Bounds on the magnetization curve of the spin-1/2 Heisenberg antiferromagnet on a modulated square lattice, J = (1, 1/4, 3/4, 1/4)

Spins 1/2 sit on an infinite square lattice with a periodic pattern of couplings. Its 2D cell has eight sites (A1 to A4, B1 to B4), and B3(1,0) is B3 shifted by (1,0) cells. Each cell's 16 bonds form four classes of equivalent bonds:
class 1, J₁ = 1: A1–B1, A2–B2, A3–B4, A4–B3 (making dimers)
class 2, J₂ = 1/4: B1–B3(1,0), B1–B4(1,−1), B2–B3, B2–B4(0,−1) (making squares)
class 3, J₃ = 3/4: A1–B2, A2–B1, A3–B3, A4–B4 (making dimers)
class 4, J₄ = 1/4: A1–A3(1,0), A1–A4, A2–A3(1,−1), A2–A4(0,−1) (making squares)
At these couplings classes 2 and 4 are also equivalent to each other, but only symmetries that keep each class are used.
H = Σ J Sᵢ·Sⱼ − h Σ Sᶻᵢ counts each bond once, with ħ = 1. Bound the ground-state energy per site e at every h ≥ 0, and the field h* at which all spins become polarized.

Decimal bounds and ranges are rounded outwards (lower ends down, upper ends up). Gaps come from the rounded bounds.

Let c₁, c₂, c₃, c₄ be the mean of ⟨S·S⟩ over each class, and m that of ⟨Sᶻ⟩, which by site letter is m = (1/2)m(A) + (1/2)m(B). Then e = (1/2)c₁ + (1/8)c₂ + (3/8)c₃ + (1/8)c₄ − hm. A piece with total spin T has Tᶻ ≤ T, so any rising line under its levels, plotted against T, is an operator inequality in Tᶻ. Averaged over the piece's symmetry copies, it holds for these means in any state. S₁, S₂, … are a piece's spins as listed, and a sum of spins shares its letter with its quantum number.

The bond A1–B1 has levels −3/4, 1/4 at T = 0, 1, so c₁ ≥ max[−3/4, m(A) + m(B) − 3/4].
The bond B1–B3(1,0) likewise gives c₂ ≥ max[−3/4, 2m(B) − 3/4].
The bond A1–B2 likewise gives c₃ ≥ max[−3/4, m(A) + m(B) − 3/4].
The bond A1–A3(1,0) likewise gives c₄ ≥ max[−3/4, 2m(A) − 3/4].
(a) On the square {A1, A2, B1, B2} (opposite corners first), K = S₁+S₂, L = S₃+S₄ and T = K+L give K·L = (1/2)T(T+1) − (1/2)L(L+1) − (1/2)K(K+1). Its lowest level for each T is −2, −1, 1 at T = 0, 1, 2, and Tᶻ averages to 2m(A) + 2m(B). So
  2c₁ + 2c₃ ≥ max[−2, 2m(A) + 2m(B) − 2, 4m(A) + 4m(B) − 3].
(b) The square {A1, B3, A4, B2} (opposite corners first) has the levels of (a), and Tᶻ averages to 2m(A) + 2m(B). So
  c₁ + c₂ + c₃ + c₄ ≥ max[−2, 2m(A) + 2m(B) − 2, 4m(A) + 4m(B) − 3].

Minimizing e under these, with c₁ ≤ 1/4, c₂ ≤ 1/4, c₃ ≤ 1/4, c₄ ≤ 1/4, |m(A)| ≤ 1/2 and |m(B)| ≤ 1/2, gives a broken line:
h | optimal c₁, c₂, c₃, c₄ | optimal m(A), m(B) | e ≥
0 to 5/4 | −3/4, −1/4, −1/4, −3/4 | 0, 0 | −19/32
5/4 to 9/4 | −1/4, 1/4, −1/4, −3/4 | 0, 1/2 | −9/32 − (1/4)h
above 9/4 | 1/4, 1/4, 1/4, 1/4 | 1/2, 1/2 | 9/32 − (1/2)h
As e is concave in h, and its slope is at least −1/2, only the corners need proof, each by a positive combination of the inequalities:
  h = 0: e = (1/8)c₁ + (1/4)(c₁ + c₃) + (1/8)(c₁ + c₂ + c₃ + c₄) ≥ −3/32 − 1/4 − 1/4 = −19/32
  h = 5/4: e = (1/8)(c₁ − m(A) − m(B)) + (1/4)(c₁ + c₃ − m(A) − m(B)) + (1/8)(c₁ + c₂ + c₃ + c₄ − 2m(A) − 2m(B)) ≥ −3/32 − 1/4 − 1/4 = −19/32
  h = 9/4: e = (1/2)(c₁ − m(A) − m(B)) + (1/8)(c₂ − 2m(B)) + (3/8)(c₃ − m(A) − m(B)) + (1/8)(c₄ − 2m(A)) ≥ −3/8 − 3/32 − 9/32 − 3/32 = −27/32

Trial states give upper bounds. In the cone state the spins have azimuth 0° at A1, 0° at A2, 180° at A3, 180° at A4, 180° at B1, 180° at B2, 0° at B3, 0° at B4 in every cell, and one polar angle θ. So e ≤ −(9/32) sin²θ + (9/32) cos²θ − (1/2)h cos θ, which is least at cos θ = (4/9)h, up to 1.
State 1 has each class-1 bond at its lowest level with T = Tᶻ = 0: c₁ = −3/4, c₂ = 0, c₃ = 0, c₄ = 0 and m = 0, so e ≤ −3/8.
State 2 has all spins up: c₁ = 1/4, c₂ = 1/4, c₃ = 1/4, c₄ = 1/4 and m = 1/2, so e ≤ 9/32 − (1/2)h.

The pieces are added one at a time below. Gaps are relative to 0.375, the size of the trial energy at h = 0. The last column is what the inequalities allow once e is at most the trial energy, before that is rounded.
h | e ≥ from bonds | with (a) | with (b) | e ≤ | gap | m over its saturated value
0 | −0.844 | −0.657 | −0.594 | −0.375 (state 1) | 58% | ≤ 0.35
0.5 | −0.844 | −0.657 | −0.594 | −0.375 (state 1) | 58% | ≤ 0.54
1 | −0.844 | −0.657 | −0.594 | −0.392 (cone) | 54% | ≤ 0.73
1.5 | −0.844 | −0.657 | −0.657 | −0.531 (cone) | 34% | ≤ 0.84
2 | −0.844 | −0.782 | −0.782 | −0.725 (cone) | 15% | 0.35 to 0.95

Above h = 9/4 the lower bound equals the polarized state's energy, so h* ≤ 9/4 = 2.25. The cone is lower than that state up to h = 9/4. So h* = 9/4 exactly.